Proving the ground-state spin of a seven-site cluster with 10 bonds as a hopping varies

The seven sites have one orbital each, and the 10 bonds are 1–2–3–4–5–6, 1–6, 1–7, 2–5, 3–6 and 4–7. The Hamiltonian is H = −t Σ hᵢⱼ + U Σ nᵢ↑nᵢ↓, where hᵢⱼ = Σσ (c†ᵢσ cⱼσ + h.c.) hops along a bond. Here t = 1 and U = 4, so energies are in units of t.

Let H(λ) be this Hamiltonian with the hopping on 2–3 multiplied by λ. E(S) is the finite model's lowest energy with five electrons and total spin S. Which spin is lowest at each point of 0.2 ≤ λ ≤ 1.2?

Lower bounds are rounded down, intervals where the spin is proved are rounded inwards, and those that contain a crossing outwards. Percentages come from the printed intervals.

Values on a grid prove nothing in between, but each E is a minimum of functions linear in λ, and so is concave. It therefore lies above the chord through any two lower bounds, between their points, and below the straight line ⟨H(λ)⟩ of any one trial state, whose slope is that state's hopping energy on the scaled bonds per unit λ. The lower bounds below come from verified Cholesky factorizations (the numbers of multiplets are 490 for S = 1/2 and 224 for S = 3/2; 0.7 s in all), and the lines from the lowest state at each point, rounded upwards.

λ | E(1/2) ≥ | line above E(1/2) | E(3/2) ≥ | line above E(3/2) | other spins ≥
0.2 | −5.8584 | −5.938 + 0.3982λ | −5.7647 | −5.7949 + 0.1515λ | −4.2230
0.6 | −5.7479 | −5.83 + 0.1371λ | −5.7388 | −5.7232 − 0.0257λ | −4.3157
0.66 | −5.7412 | −5.7951 + 0.0819λ | −5.7412 | −5.7052 − 0.0543λ | −4.3325
0.7 | −5.7388 | −5.7663 + 0.0394λ | −5.7438 | −5.6921 − 0.0736λ | −4.3441
0.8 | −5.7413 | −5.6637 − 0.0968λ | −5.7536 | −5.6553 − 0.1226λ | −4.3745
0.9 | −5.7602 | −5.4969 − 0.2924λ | −5.7683 | −5.6127 − 0.1728λ | −4.4069
0.95 | −5.7777 | −5.3899 − 0.408λ | −5.7776 | −5.5892 − 0.1982λ | −4.4239
1 | −5.8010 | −5.2784 − 0.5225λ | −5.7881 | −5.3613 − 0.4267λ | −4.4414
1.04 | −5.8236 | −5.1937 − 0.6055λ | −5.8310 | −4.708 − 1.0797λ | −4.4557
1.2 | −5.9405 | −4.9458 − 0.8288λ | −6.0091 | −4.6345 − 1.1453λ | −4.5163

The lines above E(1/2) from λ = 0.2 and 0.6 meet at λ ≈ 0.4136, at a height of −5.7733. The nearest rival chord, under E(3/2), is at −5.7509 there and clears both ends too, so S = 1/2 on that whole interval. Between λ = 0.6 and 0.66, the chord under E(3/2) minus the line −5.83 + 0.1371λ above E(1/2) goes from 0.00894 to −0.001686, which gives S = 1/2 from 0.6 up to 0.650. Between λ = 1.04 and 1, the chord under E(1/2) minus the line −4.708 − 1.0797λ above E(3/2) goes from 0.007288 to −0.0133, which gives S = 3/2 from 1.04 down to 1.0259. The points were chosen one at a time, each near the middle of a long stretch that was still open. Using every interval's chords and the lines from its two ends, they decide this much:

point added | proved | share of the range left open
0.2 and 1.2 | S = 1/2 on (0.2, 0.34); S = 3/2 on (1.14, 1.2) | 80%
0.8 | S = 1/2 on (0.2, 0.44); S = 3/2 on (0.77, 0.83) and (1.1, 1.2) | 60%
0.6 | S = 1/2 on (0.2, 0.64); S = 3/2 on (0.73, 0.83) and (1.1, 1.2) | 36%
1 | S = 1/2 on (0.2, 0.64) and (0.97, 1.02); S = 3/2 on (0.73, 0.86) and (1.05, 1.2) | 23%
0.9 | S = 1/2 on (0.2, 0.642) and (0.961, 1.021); S = 3/2 on (0.723, 0.934) and (1.048, 1.2) | 14%
0.7 | S = 1/2 on (0.2, 0.647) and (0.961, 1.021); S = 3/2 on (0.671, 0.934) and (1.048, 1.2) | 7.8%
0.95 | S = 1/2 on (0.2, 0.647) and (0.951, 1.021); S = 3/2 on (0.671, 0.948) and (1.048, 1.2) | 5.4%
1.04 | S = 1/2 on (0.2, 0.647) and (0.951, 1.023); S = 3/2 on (0.671, 0.948) and (1.026, 1.2) | 3.0%
0.66 | S = 1/2 on (0.2, 0.6587) and (0.9506, 1.0237); S = 3/2 on (0.6615, 0.9486) and (1.0259, 1.2) | 0.70%

The doublet and the quartet cross somewhere in 0.6587 ≤ λ ≤ 0.6615. At λ = 0.66 their lines' slopes are 0.0819 and −0.0543, so raising λ favours the quartet. The quartet and the doublet cross somewhere in 0.9486 ≤ λ ≤ 0.9506. At λ = 0.95 their lines' slopes are −0.1982 and −0.408, so raising λ favours the doublet. The doublet and the quartet cross somewhere in 1.0237 ≤ λ ≤ 1.0259. At λ = 1.04 their lines' slopes are −0.6055 and −1.0797, so raising λ favours the quartet.